Delsarte–Yudin bounds for 11 particles on the sphere S² with the double-Gaussian potential exp(−1.5r²) − 0.5 exp(−4.5r²)

N = 11 classical particles lie on the unit sphere in ℝ³, and r is the chord between two. The energy E sums exp(−1.5r²) − 0.5 exp(−4.5r²) over all 55 pairs, and E₀ is its minimum. Particles may coincide.

Bounds are rounded outwards (lower ones down, upper ones up). Gaps and the slack on the trial come from the printed bounds.

Write exp(−1.5r²) − 0.5 exp(−4.5r²) as f(t), with t = x·y = 1 − r²/2. The zonal polynomials of S² are P₁ = t, P₂ = (3t² − 1)/2, P₃ = (5t³ − 3t)/2, P₄ = (35t⁴ − 30t² + 3)/8, P₅ = (63t⁵ − 70t³ + 15t)/8, … By the addition theorem, each structure factor S_k = 1 + (2/11) Σ_pairs P_k(t) is a sum of squares. For h = Σ c_k P_k,
E = 60.5 c₀ − 5.5 h(1) + Σ_pairs (f − h) + 5.5 Σ_(k≥1) c_k S_k,
so E₀ ≥ 60.5 c₀ − 5.5 h(1) if h ≤ f and c₁, c₂, … ≥ 0. Numerically f = 0.138 + 0.261 P₁ + 0.175 P₂ + 0.0479 P₃ − 0.0220 P₄ − 0.0375 P₅ − 0.0295 P₆ + … The negative P₄ term rules out h = f.

Linear programs find h, and interval arithmetic proves h ≤ f. The dual optimum (uncertified) gives a particle w partners at each contact point t, and its first negative S_k shows the least degree worth trying next.
degree | t (w) with w ≥ 0.01 | f(t) | lower bound | next S_k ≤ −0.002 (k ≤ 30) | seconds
1 | −0.1 (10) | 0.037 | 2.02 | S₂ = −3.9 | 0.02
2 | −1 (2.4), 0.185 (7.6) | 0.002, 0.086 | 3.643 | S₃ = −3.4 | 0.03
3 | −0.834 (2.8), 0.111 (6.6), 1 (0.63) | 0.004, 0.069, 0.5 | 4.279 | S₆ = −1.1 | 0.03
6 | −1 (0.61), −0.767 (2.3), 0.113 (6.5), 1 (0.63) | 0.002, 0.005, 0.07, 0.5 | 4.287 | S₇ = −0.17 | 0.03
8 | −0.979 (0.87), −0.756 (1.9), 0.103 (6.5), 1 (0.65) | 0.003, 0.005, 0.068, 0.5 | 4.288 | S₁₁ = −0.046 | 0.04
11 | −0.978 (0.88), −0.754 (1.9), 0.104 (6.5), 1 (0.65) | 0.003, 0.005, 0.068, 0.5 | 4.288 | – | 0.05

The best of 300 descents puts the particles on 6 sites, to within r = 0.02: 5 sites holding 2 and 1 site holding 1. Pairs of sites lie at t = −1 (×1), −0.988 (×2), −0.077 (×4), 0.006 (×4), 0.077 (×4). Its S_k start 0.013, 0.078, 0.33, 6.2, 0.17, 1.3. Its verified energy gives 4.288 ≤ E₀ ≤ 4.468. Random positions average 7.616, so the correlation energy (the amount that the upper bound saves) is 3.148. Relative to the correlation energy, the gap is 78% at degree 1, 26% at 2, 6.0% at 3, 5.7% at 6, 5.7% at 8 and 5.7% at 11.

A short certificate is exactly
h = 0.116 + 0.213 P₁ + 0.134 P₂ + 0.036 P₃,
with h ≤ f proved on 8 subintervals. It has h(1) = 0.499 against f(1) = 0.5, so E₀ ≥ 4.273. Its slack on the trial is 0.195. From unrounded values, the S_k supply 71.7% of that, including S₁ (8.0%), S₂ (29.7%) and S₃ (34.0%). The table shares out the rest, assigning the trial's pairs to the nearest local minimum of f − h.
t | P₁, P₂, P₃ | f | h | pairs | share of slack
−0.842 | −0.842, 0.563, −0.229 | 0.0040 | 0.0039 | 10 | 6.7%
0.112 | 0.112, −0.481, −0.164 | 0.0695 | 0.0695 | 40 | 19.0%
1 | 1, 1, 1 | 0.5000 | 0.4990 | 5 | 2.6%

The same h gives E₀ ≥ 0.058N² − 0.2495N for every N.
N | lower | trial's sites × occupancy | upper
9 | 2.452 | 9×1 | 2.586
10 | 3.305 | 2×2 + 6×1 | 3.534
11 | 4.273 | 5×2 + 1×1 | 4.468
12 | 5.3580 | 6×2 | 5.4166
13 | 6.558 | 6×2 + 1×1 | 6.746

Must particles come close? If all pairs have r ≥ r₀, h ≤ f is only needed there, and degree 30 gives E ≥ 4.328 for r₀ = 0.1, E ≥ 4.429 for r₀ = 0.2 and E ≥ 4.540 for r₀ = 0.3. The last exceeds the upper bound, so every ground state has a pair with r < 0.3.